A particle in a polyomino of 15 squares

A B C D · ·
E F G H I ·
J K L M N O

A to O are unit squares. Bound the lowest eigenvalue λ of the continuum −∇² in the lettered region, with ψ = 0 on its walls. Where is the coarse lower bound's slack?

Bounds are rounded outwards (lower ones down, upper ones up). Gaps come from the printed bounds.

Enlarging the region lowers λ, so the enclosing 6×3 box gives λ ≥ π²(1/36 + 1/9) ≥ 1.370. Rounding it into a disc of the same area 15 also lowers it (Faber–Krahn), so λ ≥ 2.4048²π/15 ≥ 1.211. Along a wall-to-wall chord of length ℓ, the kinetic energy is at least π²/ℓ² per unit probability. Summed over the axis-parallel chords through a point, 1/ℓ² is 1/36 + 1/9 = 5/36 in J, K, L and M; 1/25 + 1/9 = 34/225 in E, F, G and H; 1/16 + 1/9 = 25/144 in A, B, C and D; 1/36 + 1/4 = 5/18 in N; 1/25 + 1/4 = 29/100 in I; 1/36 + 1 = 37/36 in O. So λ ≥ 5π²/36 ≥ 1.370.

The inscribed 4×3 rectangle ABCDEFGHJKLM gives λ ≤ 25π²/144 ≤ 1.714. A better trial state mixes the normalized ground states of two rectangles, each extended by zero: u₁ on ABCDEFGHJKLM (4×3, level 1.714) and u₂ on EFGHIJKLMN (5×2, level 2.863). Where they overlap, (∫uᵢuⱼ, ∫∇uᵢ·∇uⱼ) is (0.753, 1.13) for u₁u₂. These are rounded to the safe side, and ψ = 20u₁ + 3u₂ has ∫ψ² ≥ 499.36 and ∫|∇ψ|² ≤ 846.967, so λ ≤ 1.697.

Hersch's method gives each shared edge its own number p, and adds p∫ψ² over that edge to the energy on one side and −p∫ψ² on the other, which changes nothing in total. Each square then separates into intervals with these Robin coefficients at their ends (∞ at walls), and λ is at least the lowest square's level. The table gives each interval's two coefficients and its ground state, with rounded constants and coordinates measured within the square, and adds up the exact levels, each rounded down.

square | x ends: ground state | y ends: ground state | level ≥
A | (∞, −0.83): sin(0.702x) | (−0.6, ∞): sin(1.05(1−y)) | 0.492 + 1.108 = 1.600
B | (0.83, −0.12): cos(0.700x − 0.87) | (−0.6, ∞): sin(1.05(1−y)) | 0.490 + 1.108 = 1.598
C | (0.12, 0.45): cos(0.722x − 0.16) | (−0.62, ∞): sin(1.03(1−y)) | 0.521 + 1.057 = 1.578
D | (−0.45, ∞): sin(1.22(1−x)) | (−0.96, ∞): sin(0.345(1−y)) | 1.479 + 0.119 = 1.598
E | (∞, −0.83): sin(0.702x) | (0.6, 0.6): cos(1.04y − 0.52) | 0.492 + 1.089 = 1.581
F | (0.83, −0.12): cos(0.700x − 0.87) | (0.6, 0.6): cos(1.04y − 0.52) | 0.490 + 1.089 = 1.579
G | (0.12, 0.41): cos(0.700x − 0.17) | (0.58, 0.62): cos(1.04y − 0.51) | 0.489 + 1.088 = 1.577
H | (−0.41, 1.43): sin(0.567(1−x) + 0.38) | (0.49, 0.96): cos(1.12y − 0.41) | 0.321 + 1.255 = 1.576
I | (−1.43, ∞): sinh(1.19(1−x)) | (0.28, ∞): sin(1.73(1−y)) | −1.407 + 2.996 = 1.589
J | (∞, −0.83): sin(0.702x) | (∞, −0.6): sin(1.05y) | 0.492 + 1.108 = 1.600
K | (0.83, −0.13): cos(0.691x − 0.88) | (∞, −0.6): sin(1.05y) | 0.477 + 1.108 = 1.585
L | (0.13, 0.33): cos(0.659x − 0.19) | (∞, −0.58): sin(1.08y) | 0.434 + 1.159 = 1.593
M | (−0.33, 0.87): sin(0.462(1−x) + 0.49) | (∞, −0.49): sin(1.18y) | 0.213 + 1.382 = 1.595
N | (−0.87, 2.89): sinh(0.546(1−x) + 0.19) | (∞, −0.28): sin(1.37y) | −0.298 + 1.874 = 1.576
O | (−2.89, ∞): sinh(2.87(1−x)) | (∞, ∞): sin(πy) | −8.246 + 9.869 = 1.623

Hence λ ≥ 1.576, set by H and N. Subdividing tightens this. Each row below uses the optimal p on its grid for the lower bound, and Rayleigh–Ritz with piecewise biquadratic functions for the upper one. Graded parts grow as 1:3:5:… from both ends.

parts per side | numbers p | functions | lower | upper | gap/upper | time
1 | 21 | 43 | 1.583 | 1.615 | 2.0% | 9 ms
2 equal | 102 | 205 | 1.595 | 1.610 | 0.93% | 20 ms
4 equal | 444 | 889 | 1.6018 | 1.6084 | 0.41% | 50 ms
8 equal | 1848 | 3697 | 1.6050 | 1.6080 | 0.19% | 0.2 s
8 graded | 1848 | 3697 | 1.6061 | 1.6077 | 0.10% | 0.2 s
16 graded | 7536 | 15073 | 1.60720 | 1.60764 | 0.027% | 1.0 s

The certificate's 1.576 closes 87% of the gap between the chords' 1.370 and the upper bound 1.60764.

With undivided squares, the best p makes all 15 levels equal, and their Lagrange multipliers act as probabilities. On the best trial state the 15 inequalities have a total slack of 1.60764 − 1.583 ≈ 0.025. The shares, uncertified, are:

square | multiplier | trial probability | slack
G | 24.8% | 25.1% | 1.9%
F | 19.5% | 20.5% | 0.3%
H | 11.6% | 10.4% | 67.3%
L | 8.2% | 8.4% | 0.4%
C | 7.8% | 7.7% | 1.5%
K | 6.3% | 6.6% | <0.1%
B | 6.2% | 6.5% | 0.1%
E | 3.9% | 4.2% | <0.1%
M | 4.5% | 4.2% | 2.2%
D | 2.5% | 2.3% | 9.0%
J | 1.3% | 1.4% | <0.1%
A | 1.3% | 1.3% | <0.1%
I | 1.2% | 0.8% | 10.9%
N | 0.9% | 0.6% | 5.8%
O | <0.1% | <0.1% | 0.6%